Extinction rate of an epidemic with temporary immunity

Each site of an infinite chain is empty (0) or holds a particle (infected, I, or recovered and immune, R). Strings of adjacent sites change as follows:
I → R at rate 1
R → 0 at rate 0.75
I0 → II and 0I → II at rate 0.75 each
Bound the gap α above the empty state: the supremum of the rates at which the mean particle number decays exponentially from every finite start.

Bounds are rounded outwards (lower ones down, upper ones up). The percentage width comes from the printed bounds.

Let [w] count the occurrences of a pattern w, with * for any site, and let a prime denote the expected rate of change. Empty sites can be eliminated, as in [I0] = [I] − [II] − [IR]. Then
[I]′ = 0.5[I] − 1.5[II] − 0.75[IR] − 0.75[RI]
[R]′ = [I] − 0.75[R]
[II]′ = 1.5[I] − 3.5[II] − 0.75[IR] − 0.75[RI] + 1.5[I*I] − 1.5[III] − 1.5[IRI]
[IR]′ = [II] − 1.75[IR] + 0.75[I*R] − 0.75[IIR] − 0.75[IRR]
[RI]′ = [II] − 1.75[RI] + 0.75[R*I] − 0.75[RII] − 0.75[RRI]

Lower bounds. These equations need not close. It is enough to find a combination F, at least a multiple of the particle number, with F′ ≤ −γF in every finite configuration; then α ≥ γ.
- F = 50[I] + [R] has F′ = 26[I] − 0.75[R] − 75[II] − 37.5[IR] − 37.5[RI]. On the configurations I, R, II, IR, RI, RR, −F′/F is −0.52, 0.75, 0.23, 0.24, 0.24, 0.75. In general −F′ + 0.52F = 1.27[R] + 75[II] + 37.5[IR] + 37.5[RI] ≥ 0, which does not show decay.
- F = 100[I] + [R] − 63[II] − 21[IR] − 22[RI] = 37[I] + [R] + 22[0I] + 41[I0] + 20[IR] has F′ = −43.5[I] − 0.75[R] + 27.5[II] + 9[IR] + 10.75[RI] − 94.5[I*I] − 15.75[I*R] + 94.5[III] + 15.75[IIR] + 94.5[IRI] + 15.75[IRR] − 16.5[R*I] + 16.5[RII] + 16.5[RRI]. On the configurations I, R, II, IR, RI, RR, −F′/F is 0.44, 0.75, 0.43, 0.44, 0.42, 0.75. In general −F′ − 0.42F = 0.14[R] + 1.5[0I] + 0.18[0R] + 0.46[II] + 0.01[R0] + 0.19[RR] + 94.5[I0I] + 15.75[I0R] + 16.5[R0I] ≥ 0, so α ≥ 0.42.

Upper bounds. Ending the process once its particles span more than 2 sites only speeds the decay. The shapes I, R, II, IR, RI, RR then have the generator G = [[−2.5,1,1.5,0,0,0], [0,−0.75,0,0,0,0], [0,0,−3.5,1,1,0], [0.75,0,0,−2.5,0,1], [0.75,0,0,0,−2.5,1], [0,1.5,0,0,0,−1.5]]. The vector f = (47, 27, 37, 51, 51, 54) has −Gf = (35, 20.25, 27.5, 38.25, 38.25, 40.5) ≤ 0.750f, so α ≤ 0.750. Widths 1, 2, 3, 5, 7 with f optimized give 0.750, 0.750, 0.750, 0.624, 0.532 (the last in 1 s).

An F with F′ ≥ −γF likewise gives α ≤ γ. Linear programs over the patterns up to each length, verified in integers, give:
length | α ≥ | α ≤ | seconds
1 | fails (≈ −0.50) | 0.750 | 0.2
2 | 0.444 | 0.739 | 0.2
3 | 0.475 | 0.617 | 0.2
4 | 0.480 | 0.559 | 0.6
5 | 0.481 | 0.528 | 5

So 0.481 ≤ α ≤ 0.528, a width of 8.9% of the upper bound. Of the lengths tried, 2 is the first to prove exponential extinction.